Bounds on the magnetization curve of the spin-1/2 Heisenberg antiferromagnet on a four-coordinated tetragonal net, J = (1, 1/3, 1)

Spins 1/2 sit on an infinite four-coordinated tetragonal net. Its 3D cell has eight sites (A1 to A8), and A5(−1,0,−1) is A5 shifted by (−1,0,−1) cells. Each cell's 16 bonds form three symmetry classes:
class 1, J₁ = 1: A1–A3, A1–A6, A2–A4, A2–A5, A3–A7, A4–A8, A5–A8, A6–A7 (making squares)
class 2, J₂ = 1/3: A1–A2, A3–A5(−1,0,−1), A4–A6(1,0,1), A7–A8 (making dimers)
class 3, J₃ = 1: A1–A4(0,1,0), A2–A3(1,0,0), A5–A7(1,1,1), A6–A8(0,0,−1) (making dimers)
H = Σ J Sᵢ·Sⱼ − h Σ Sᶻᵢ counts each bond once, with ħ = 1. Bound the ground-state energy per site e at every h ≥ 0, and the field h* at which all spins become polarized.

Decimal bounds and ranges are rounded outwards (lower ends down, upper ends up). Gaps come from the rounded bounds.

Let c₁, c₂, c₃ be the mean of ⟨S·S⟩ over each class, and m that of ⟨Sᶻ⟩. Then e = c₁ + (1/6)c₂ + (1/2)c₃ − hm. A piece with total spin T has Tᶻ ≤ T, so any rising line under its levels, plotted against T, is an operator inequality in Tᶻ. Averaged over the piece's symmetry copies, it holds for these means in any state. S₁, S₂, … are a piece's spins as listed, and a sum of spins shares its letter with its quantum number.

The bond A1–A3 has levels −3/4, 1/4 at T = 0, 1, so c₁ ≥ max[−3/4, 2m − 3/4].
The bond A1–A2 likewise gives c₂ ≥ max[−3/4, 2m − 3/4].
The bond A1–A4(0,1,0) likewise gives c₃ ≥ max[−3/4, 2m − 3/4].
(a) On the three-arm star {A1, A3, A6, A4(0,1,0)}, K = S₂+S₃+S₄ and T = S₁+K give S₁·K = (1/2)T(T+1) − (1/2)K(K+1) − 3/8. Its lowest level for each T is −3/4, −5/4, 3/4 at T = 0, 1, 2, and Tᶻ averages to 4m. So
  2c₁ + c₃ ≥ max[−5/4, 8m − 13/4].
(b) On the square {A1, A7, A3, A6} (opposite corners first), K = S₁+S₂, L = S₃+S₄ and T = K+L give K·L = (1/2)T(T+1) − (1/2)L(L+1) − (1/2)K(K+1). Its lowest level for each T is −2, −1, 1 at T = 0, 1, 2, and Tᶻ averages to 4m. So
  4c₁ ≥ max[−2, 4m − 2, 8m − 3].
(c) On the four-arm star {A1, A2, A3, A6, A4(0,1,0)}, K = S₂+S₃+S₄+S₅ and T = S₁+K give S₁·K = (1/2)T(T+1) − (1/2)K(K+1) − 3/8. Its lowest level for each T is −1, −3/2, 1 at T = 1/2, 3/2, 5/2, and Tᶻ averages to 5m. So
  2c₁ + c₂ + c₃ ≥ max[−3/2, (25/2)m − 21/4].

Minimizing e under these, with c₁ ≤ 1/4, c₂ ≤ 1/4, c₃ ≤ 1/4 and |m| ≤ 1/2, gives a broken line:
h | optimal c₁, c₂, c₃ | optimal m | e ≥
0 to 4/3 | −3/8, −1/4, −1/2 | 1/8 | −2/3 − (1/8)h
4/3 to 7/3 | −1/3, −5/12, −5/12 | 1/6 | −11/18 − (1/6)h
7/3 to 10/3 | −1/4, −1/4, −1/4 | 1/4 | −5/12 − (1/4)h
above 10/3 | 1/4, 1/4, 1/4 | 1/2 | 5/12 − (1/2)h
As e is concave in h, and its slope is at least −1/2, only the corners need proof, each by a positive combination of the inequalities:
  h = 0: e = (1/3)(2c₁ + c₃) + (1/6)(2c₁ + c₂ + c₃) ≥ −5/12 − 1/4 = −2/3
  h = 4/3: e = (1/3)(c₃ − 2m) + (2/3)(c₁ − m) + (1/6)(2c₁ + c₂ + c₃) ≥ −1/4 − 1/3 − 1/4 = −5/6
  h = 7/3: e = (1/6)(c₂ − 2m) + (1/2)(c₃ − 2m) + (c₁ − m) ≥ −1/8 − 3/8 − 1/2 = −1
  h = 10/3: e = (c₁ − 2m) + (1/6)(c₂ − 2m) + (1/2)(c₃ − 2m) ≥ −3/4 − 1/8 − 3/8 = −5/4

Trial states give upper bounds. In the cone state the spins have azimuth 0° at A1, 180° at A2, 180° at A3, 0° at A4, 0° at A5, 180° at A6, 0° at A7, 180° at A8, advancing by 180°, 180° and 180° per cell along the axes, and one polar angle θ. So e ≤ −(5/12) sin²θ + (5/12) cos²θ − (1/2)h cos θ, which is least at cos θ = (3/10)h, up to 1.
State 1 has each class-1 square at its lowest level with T = Tᶻ = 0: c₁ = −1/2, c₂ = 0, c₃ = 0 and m = 0, so e ≤ −1/2.
State 2 has all spins up: c₁ = 1/4, c₂ = 1/4, c₃ = 1/4 and m = 1/2, so e ≤ 5/12 − (1/2)h.

The pieces are added one at a time below. Gaps are relative to 0.500, the size of the trial energy at h = 0. The last column is what the inequalities allow once e is at most the trial energy, before that is rounded.
h | e ≥ from bonds | with (a) | with (b) | with (c) | e ≤ | gap | m over its saturated value
0 | −1.250 | −0.750 | −0.750 | −0.667 | −0.500 (state 1) | 33% | ≤ 0.43
0.5 | −1.250 | −0.778 | −0.771 | −0.730 | −0.500 (state 1) | 46% | ≤ 0.53
1 | −1.250 | −0.862 | −0.834 | −0.792 | −0.500 (state 1) | 58% | ≤ 0.65
1.5 | −1.250 | −0.945 | −0.896 | −0.862 | −0.585 (cone) | 55% | ≤ 0.73
2 | −1.250 | −1.028 | −0.959 | −0.945 | −0.716 (cone) | 46% | 0.05 to 0.80
2.5 | −1.250 | −1.112 | −1.042 | −1.042 | −0.885 (cone) | 31% | 0.17 to 0.88
3 | −1.250 | −1.195 | −1.167 | −1.167 | −1.091 (cone) | 15% | 0.31 to 0.95

Above h = 10/3 the lower bound equals the polarized state's energy, so h* ≤ 10/3 < 3.334. The cone is lower than that state up to h = 10/3. So h* = 10/3 exactly.